Two proposed lower bounds for 4 electrons (3 up, 1 down) in a 3D trap

In the 3D continuum and in oscillator units, 4 electrons (3 up, 1 down) have H = Σ (pᵢ² + rᵢ²)/2 + Σ 3/(2rᵢⱼ), with six pairs. E is the lowest energy.
Test these claims.
(a) The ground state without repulsion, at 8, has a mean rᵢⱼ² of 13/3. By Jensen's inequality E ≥ 8 + 9/√(13/3).
(b) The oscillator shells give at least 8, and by convexity the classical potential energy is at least 13.5/6^(1/3), so E ≥ 8 + 13.5/6^(1/3).

Final and intermediate bounds are rounded outwards (lower ones down, upper ones up) unless marked otherwise, with their coefficients rounded in the safe direction. The gap comes from the printed bounds.

1. A determinant. Fill the unit oscillator's orbitals, labelled by Cartesian quanta: (0,0,0) (1,0,0) (0,1,0) for spin up; (0,0,0) for spin down. The pair distribution follows from the form factors ⟨a|e^(ik·r)|b⟩, quoted without e^(−x/2), where x = k²/2. Each mode contributes the Laguerre polynomial Lₙ(y) on the diagonal, and the squared modulus (m!/n!)y^(n−m)[Lₘ^(n−m)(y)]² between m < n quanta, with y half the square of that component of k. The squared form factors between different orbitals average to x/3 for (0,0,0)(1,0,0), (0,0,0)(0,1,0); x²/15 for (1,0,0)(0,1,0).
Averaged over directions, the square of the diagonal form factors' sum is 16 − 16x/3 + 8x²/15.
Exchange removes the sum of all squared moduli, 3 + 8x²/15 (spin up) and 1 (spin down).
Halving the rest, Σ⟨e^(ik·rᵢⱼ)⟩ = (6 − 8x/3)e^(−x). By Fourier transformation, xʲe^(−x) adds to ⟨rˢ⟩ the Gaussian's value times (−s/2)(1 − s/2)…(j − 1 − s/2).
In Σ⟨1/rᵢⱼ⟩ the powers of x count as 1, 1/2 times √(2/π), which gives (6 − 4/3)·√(2/π) ≤ 3.7235.
No particle can lose a quantum, so the centre of mass is in its ground state, and the relative motion has the oscillator energy 2 + 9/2 = 13/2, half of it kinetic.

2. The upper bound. Stretching only the relative coordinates by t gives ⟨H⟩ ≤ 3/2 + 13/(4t²) + 13t²/4 + 5.5853/t. At t = 1.2, E ≤ 13.092.

3. A bound that holds. 1/r is convex in r², so 1/r ≥ 3/(2d) − r²/(2d³) for any d > 0, which leaves a solvable oscillator. The sum of rᵢⱼ² is the particle number times the sum of squared distances from the centre of mass, so only the relative modes soften, to a frequency Ω. Here Ω² = 1 − 6/d³ and the constant is 13.5/d. Filling shells, the relative modes give at least (13/2)Ω. At and near the optimized d:
d = 2.2: Ω = √(1 − 6/2.2³) ≥ 0.6606 and E ≥ 3/2 + (13/2)·0.6606 + 13.5/2.2 ≥ 11.930
d = 2.4: Ω = √(1 − 6/2.4³) ≥ 0.7523 and E ≥ 3/2 + (13/2)·0.7523 + 13.5/2.4 ≥ 12.014
d = 3: Ω = √(1 − 6/3³) ≥ 0.8819 and E ≥ 3/2 + (13/2)·0.8819 + 13.5/3 ≥ 11.732

4. The claims.
(a) comes to about 12.323, which the bounds here don't decide. The argument fails. Jensen's inequality needs the mean rᵢⱼ² of the interacting state, which is free to expand.
(b) comes to 15.429 (rounded down), and is false: the trial state lies at least 2.337 below it. Both numbers use the whole trap.

Result: 12.014 ≤ E ≤ 13.092. The gap is 21.2% of the trial energy's rise above the free level, 13.092 − 8 = 5.092.